Delsarte–Yudin bounds for 28 particles on the sphere S⁵ with the dome-shaped repulsion max(0, 1 − (r/1.7)²)²

N = 28 classical particles lie on the unit sphere in ℝ⁶, and r is the chord between two. The energy E sums max(0, 1 − (r/1.7)²)² over all 378 pairs, and E₀ is its minimum. Particles may coincide.

Bounds are rounded outwards (lower ones down, upper ones up). Gaps and the slack on the trial come from the printed bounds, and shares of the slack are rounded so that they add up.

Write max(0, 1 − (r/1.7)²)² as f(t), with t = x·y = 1 − r²/2. The zonal polynomials of S⁵ are P₁ = t, P₂ = (6t² − 1)/5, P₃ = (8t³ − 3t)/5, P₄ = (80t⁴ − 48t² + 3)/35, P₅ = (24t⁵ − 20t³ + 3t)/7, … By the addition theorem, each structure factor S_k = 1 + (1/14) Σ_pairs P_k(t) is a sum of squares. For h = Σ c_k P_k,
E = 392 c₀ − 14 h(1) + Σ_pairs (f − h) + 14 Σ_(k≥1) c_k S_k,
so E₀ ≥ 392 c₀ − 14 h(1) if h ≤ f and c₁, c₂, … ≥ 0. Numerically f = 0.171 + 0.442 P₁ + 0.365 P₂ + 0.0478 P₃ − 0.0447 P₄ + 0.0234 P₅ + 0.00296 P₆ + … The negative P₄ term rules out h = f.

Linear programs find h, and interval arithmetic proves h ≤ f. The dual optimum (uncertified) gives a particle w partners at each contact point t, and its first negative S_k shows the least degree worth trying next.
degree | t (w) with w ≥ 0.01 | f(t) | lower bound | next S_k ≤ −0.002 (k ≤ 14) | seconds
1 | −0.037 (27) | 0.08 | 30.1 | S₂ = −4.4 | 0.03
2 | −1 (3.4), 0.103 (23.6) | 0, 0.144 | 47.40 | S₃ = −3.8 | 0.05
3 | −1 (2.3), 0 (23.3), 1 (1.3) | 0, 0.095, 1 | 49.647 | – | 0.04

The best of 300 descents puts the particles on 16 sites, to within r = 0.02: 12 sites holding 2 and 4 sites holding 1. Between sites t runs from −0.992 to 0.9923. Its S_k start 0.0067, 0.057, 0.30, 6.5, 0.22, 3.4. Its verified energy gives 49.647 ≤ E₀ ≤ 50.254. Random positions average 64.74, so the correlation energy (the amount that the upper bound saves) is 14.49. Relative to the correlation energy, the gap is 139% at degree 1, 20% at 2 and 4.2% at 3.

A short certificate is exactly
h = 0.16235 + 0.4539 P₁ + 0.3376 P₂ + 0.0461 P₃,
with h ≤ f proved on 12 subintervals. It has h(1) = 0.99995 against f(1) = 1, so E₀ ≥ 49.641. Its slack on the trial is 0.613. From unrounded values, the S_k supply 82.3% of that, including S₁ (7.0%), S₂ (43.7%) and S₃ (31.6%). The table shares out the rest, assigning the trial's pairs to the nearest local minimum of f − h.
t | P₁, P₂, P₃ | f | h | pairs | share of slack
−1 | −1, 1, −1 | 0 | −0.00005 | 32 | 7.9%
0 | 0, −0.2, 0 | 0.09484 | 0.09483 | 326 | 8.9%
1 | 1, 1, 1 | 1.00000 | 0.99995 | 20 | 0.9%

The same h gives E₀ ≥ 0.081175N² − 0.499975N for every N.
N | lower | trial's sites × occupancy | upper
26 | 41.874 | 12×2 + 2×1 | 42.330
27 | 45.677 | 12×2 + 3×1 | 46.247
28 | 49.641 | 12×2 + 4×1 | 50.254
29 | 53.768 | 12×2 + 5×1 | 54.351
30 | 58.058 | 6×3 + 6×2 | 58.540

Must particles come close? If all pairs have r ≥ r₀, h ≤ f is only needed there, and degree 14 gives E ≥ 49.996 for r₀ = 0.4, E ≥ 50.187 for r₀ = 0.5 and E ≥ 50.412 for r₀ = 0.6. The last exceeds the upper bound, so every ground state has a pair with r < 0.6.